A ladder of bounds on the lowest ¹Σ⁺, ³Σ⁺ and ³Π levels of NH⁶⁺ at R = 1.5 bohr

Two electrons move in the continuum around fixed nuclei: N and H are a distance R apart, where R = 1.5. In atomic units Ĥ = h₁ + h₂ + 1/r₁₂, with h = −∇²/2 − 7/r_N − 1/r_H. Energies omit the nuclear repulsion, 7/1.5 ≈ 4.667. The point group is C∞v, of whose rotations about the z axis only multiples of 45° are used to sort the states. In each of the sectors ¹Σ⁺ (totally symmetric), ³Σ⁺ and ³Π (transforming like x), the levels are E₀ ≤ E₁ ≤ …, with each multiplet counted once. Enclose E₀.

Bounds are rounded outwards (lower ones and ρ down, upper ones up). Percentage gaps come from the printed numbers.

The simplest bound unites the centres. With the hydrogen-like g_A = −∇²/2 − 8/r_A, h = (7/8)g_N + (1/8)g_H, so dropping the repulsion and filling each g's shells gives at least −64 for singlets (1s²) and −40 for triplets (1s 2s). The states of h below −1.63 are counted by the eigenvalues above 1 of its Birman–Schwinger kernel. Expanding that in 1300 Sturmians, with a bound on the rest, shows that eigenvalue number 31 is at most 0.92, so there are only 30: 10×σ + 6×π + 3×δ + φ. Gaussian orbitals |i⟩ approximate those, and 5×σ + 3×π + δ more allow for correlation. Bounds on their residuals prove h ≥ Σ eᵢ|i⟩⟨i| − 1.63(1 − P), where P projects on all 43. These are the main ones used below, with their radius about the centre of charge, their mean inverse distance from each kind of centre (which shows where they sit) and their e:

orbital | √⟨r²⟩ | ⟨1/r_N⟩ | ⟨1/r_H⟩ | e
1σ | 0.310 | 7.00 | 0.67 | −25.171
2σ | 0.782 | 1.70 | 0.96 | −7.047
1π | 0.794 | 1.76 | 0.64 | −6.761
3σ | 0.963 | 1.77 | 0.51 | −6.637
4σ | 1.5 | 0.88 | 1.54 | −4.025
2π | 1.5 | 0.82 | 0.75 | −3.431
5σ | 1.8 | 0.80 | 0.57 | −3.271
3π | 1.8 | 0.80 | 0.43 | −3.149
4π | 2.4 | 0.51 | 0.57 | −2.055

¹Σ⁺ has 15·16/2 (σ⊗σ) + 9·10/2 (π⊗π) + 4·5/2 (δ⊗δ) + 1·2/2 (φ⊗φ) = 176 configurations. ³Σ⁺ has 15·14/2 (σ⊗σ) + 9·8/2 (π⊗π) + 4·3/2 (δ⊗δ) = 147 configurations. ³Π has 15·9 (σ⊗π) + 9·4 (π⊗δ) + 4·1 (δ⊗φ) = 175 configurations. Without repulsion a configuration has its bare energy, the sum of its e. A state with an electron outside P is only known to lie above −25.171 − 1.63 = −26.801, a ceiling on every bound from these orbitals. Bazley's projection restores part of the repulsion: by Cauchy–Schwarz, 1/r₁₂ is at least the operator that is (Q r₁₂ Q)⁻¹ on a set Q of configurations and 0 elsewhere, so that replacement lowers every level.

Alone in Q, a configuration is lifted by 1/⟨r₁₂⟩, which is less than its true ⟨1/r₁₂⟩, while the others stay at their bare energies. The lowest few are:

sector | configuration | bare | ⟨r₁₂⟩ | bare + 1/⟨r₁₂⟩ | ⟨1/r₁₂⟩
¹Σ⁺ | (1σ)² | −25.171 − 25.171 = −50.342 | 0.3125 | −47.14 | 4.38
¹Σ⁺ | 1σ 2σ | −25.171 − 7.047 = −32.218 | 0.8158 | −30.99 | 1.69
¹Σ⁺ | 1σ 3σ | −25.171 − 6.637 = −31.808 | 0.8117 | −30.58 | 1.72
¹Σ⁺ | 1σ 4σ | −25.171 − 4.025 = −29.196 | 1.526 | −28.54 | 0.879
³Σ⁺ | 1σ 2σ | −25.171 − 7.047 = −32.218 | 0.8427 | −31.03 | 1.44
³Σ⁺ | 1σ 3σ | −25.171 − 6.637 = −31.808 | 0.8356 | −30.61 | 1.44
³Σ⁺ | 1σ 4σ | −25.171 − 4.025 = −29.196 | 1.532 | −28.54 | 0.817
³Σ⁺ | 1σ 5σ | −25.171 − 3.271 = −28.442 | 1.661 | −27.84 | 0.743
³Π | 1σ 1π | −25.171 − 6.761 = −31.932 | 0.7648 | −30.62 | 1.59
³Π | 1σ 2π | −25.171 − 3.431 = −28.602 | 1.517 | −27.94 | 0.798
³Π | 1σ 3π | −25.171 − 3.149 = −28.320 | 1.674 | −27.72 | 0.764
³Π | 1σ 4π | −25.171 − 2.055 = −27.226 | 2.334 | −26.80 | 0.511

With Q made of all configurations of the lowest orbitals (14 s in all), each sector's first two levels are bounded as follows:

orbitals | size of Q in ¹Σ⁺ | E₀ ≥ | E₁ ≥ | size of Q in ³Σ⁺ | E₀ ≥ | E₁ ≥ | size of Q in ³Π | E₀ ≥ | E₁ ≥
1 | 1 | −47.142 | −32.218 | 0 | −32.218 | −31.808 | 0 | −31.932 | −28.602
2 | 3 | −47.102 | −31.808 | 1 | −31.808 | −31.032 | 0 | −31.932 | −28.602
4 | 4 | −47.095 | −31.808 | 1 | −31.808 | −31.032 | 2 | −30.622 | −28.602
5 | 7 | −47.043 | −30.975 | 3 | −31.039 | −30.585 | 3 | −30.617 | −28.602
8 | 13 | −47.034 | −30.935 | 7 | −31.006 | −30.579 | 8 | −30.600 | −28.320
13 | 22 | −47.023 | −30.910 | 13 | −30.989 | −30.576 | 18 | −30.566 | −27.930
18 | 47 | −47.008 | −30.899 | 34 | −30.980 | −30.537 | 36 | −30.564 | −27.921
30 | 83 | −46.998 | −30.893 | 63 | −30.975 | −30.525 | 81 | −30.550 | −27.902
35 | 126 | −46.874 | −30.816 | 102 | −30.925 | −30.463 | 115 | −30.488 | −27.882
43 | 176 | −46.397 | −30.722 | 147 | −30.886 | −30.415 | 175 | −30.432 | −27.859

For a normalized ψ of K symmetrized correlated Gaussians, λ = ⟨Ĥ⟩ is an upper bound and r = (Ĥ − λ)ψ is the residual. If λ < ρ ≤ E₁, then (Ĥ − E₀)(Ĥ − ρ) ≥ 0, which gives Temple's E₀ ≥ λ − ‖r‖²/(ρ − λ). Even with half its kinetic energy, h is certified to stay above −52. So with T the electrons' kinetic energy and any s > 0, Ĥ + c ≥ (T + s)/2 for c = 104 + s/2. Dividing the product by Ĥ + c discounts the residual's short wavelengths, and gives the weighted bound E₀ ≥ λ − μ(ρ + c)/(ρ − λ) for a certified μ ≥ 2⟨r|(T + s)⁻¹|r⟩. Both norms are rounded up far enough to cover the rounding of λ.

¹Σ⁺ has ρ = −30.73, s = 20 and c = 114:

K | λ | ‖r‖² | μ | Temple's bound | weighted bound | seconds
1 | −41.687 | 1360 | 8.62 | −165.9 | −107.197 | 0.02
2 | −45.083 | 1190 | 2.31 | −128.0 | −58.485 | 0.03
4 | −45.866 | 810 | 0.600 | −99.4 | −49.167 | 0.06
8 | −46.095 | 270 | 0.0539 | −63.7 | −46.388 | 0.1
16 | −46.1137 | 125 | 0.00438 | −54.24 | −46.1375 | 0.3
32 | −46.11518 | 34.1 | 0.000201 | −48.34 | −46.11627 | 0.7
64 | −46.1152564 | 15.3 | 8.32×10⁻⁶ | −47.110 | −46.1153015 | 1.8

In the last row ρ − λ = 15.3852564, so the weighted bound subtracts 8.32×10⁻⁶·83.27/15.3852564 ≤ 0.0000451.

³Σ⁺ has ρ = −30.42, s = 20 and c = 114:

K | λ | ‖r‖² | μ | Temple's bound | weighted bound | seconds
4 | −30.684 | 341 | 0.148 | −1322.4 | −77.540 | 0.07
8 | −30.798 | 241 | 0.0921 | −668.4 | −51.163 | 0.1
16 | −30.851 | 146 | 0.0266 | −369.6 | −36.010 | 0.3
32 | −30.871 | 81.0 | 0.00429 | −210.5 | −31.667 | 0.7
64 | −30.8729 | 30.1 | 0.000324 | −97.4 | −30.9327 | 1.8
128 | −30.87307 | 14.2 | 4.15×10⁻⁵ | −62.3 | −30.88073 | 5.2
256 | −30.87308 | 11.4 | 9.44×10⁻⁶ | −56.1 | −30.87483 | 17

In the last row ρ − λ = 0.45308, so the weighted bound subtracts 9.44×10⁻⁶·83.58/0.45308 ≤ 0.00175.

³Π has ρ = −27.859, s = 20 and c = 114 (its Gaussians also reach ³Φ, which Bazley's bound puts above −26.801):

K | λ | ‖r‖² | μ | Temple's bound | weighted bound | seconds
2 | −29.364 | 676 | 1.74 | −478.6 | −128.956 | 0.04
4 | −30.147 | 490 | 0.505 | −244.4 | −49.160 | 0.08
8 | −30.379 | 273 | 0.0820 | −138.8 | −33.183 | 0.2
16 | −30.411 | 84.1 | 0.00662 | −63.4 | −30.635 | 0.4
32 | −30.4144 | 34.6 | 0.000497 | −44.0 | −30.4312 | 0.9
64 | −30.41466 | 15.6 | 0.000129 | −36.52 | −30.41901 | 2.5
128 | −30.41470 | 11.9 | 3.27×10⁻⁵ | −35.08 | −30.41581 | 6.9

In the last row ρ − λ = 2.55570, so the weighted bound subtracts 3.27×10⁻⁵·86.141/2.55570 ≤ 0.00111.

Here are the lower bounds together. In brackets is each one's gap to the best upper bound, relative to the ionization energy (the ion's ground energy, from a separate trial function, less this level's upper bound: −25.167 + 46.115 = 20.948 for ¹Σ⁺, −25.167 + 30.873 = 5.706 for ³Σ⁺, −25.167 + 30.414 = 5.247 for ³Π).

method | ¹Σ⁺ | ³Σ⁺ | ³Π
united centres | −64 (85%) | −40 (160%) | −40 (183%)
bare | −50.342 (20%) | −32.218 (24%) | −31.932 (29%)
Bazley, one configuration | −47.142 (4.9%) | −31.808 (16%) | −30.625 (4.0%)
Bazley, 43 orbitals | −46.397 (1.3%) | −30.886 (0.23%) | −30.432 (0.33%)
Temple | −47.110 (4.7%) | −56.1 (442%) | −35.08 (89%)
weighted | −46.1153015 (0.00022%) | −30.87483 (0.031%) | −30.41581 (0.021%)
E₀ ∈ | [−46.1153015, −46.1152564] | [−30.87483, −30.87308] | [−30.41581, −30.41470]

³Σ⁺ − ¹Σ⁺ is in [15.2404264, 15.2422215], and the first row whose bound on ³Σ⁺ proves that order is "united centres". ³Π − ¹Σ⁺ is in [15.6994464, 15.7006015], and the first row whose bound on ³Π proves that order is "united centres". Adding at least 4.666 for the centres puts ¹Σ⁺ above −41.450, at least 3.272 above separated ground-state N⁵⁺ + H⁺ (at most −(7 − 5/16)² ≤ −44.722, by a screened 1s² trial function). The lowest triplet is ³Σ⁺, as the same methods give ³Π ≥ −30.41581, ³Δ ≥ −27.677 and at least −26.801 in every other sector. The last trial functions have these means, which are not bounds (Σ runs over the electrons, and equivalent centres are averaged):

state | kinetic energy | r₁₂ | 1/r₁₂ | Σ1/r_N | Σ1/r_H
¹Σ⁺ | 44.780 | 0.335 | 4.063 | 13.375 | 1.334
³Σ⁺ | 29.005 | 0.956 | 1.254 | 8.496 | 1.662
³Π | 29.196 | 0.849 | 1.436 | 8.535 | 1.301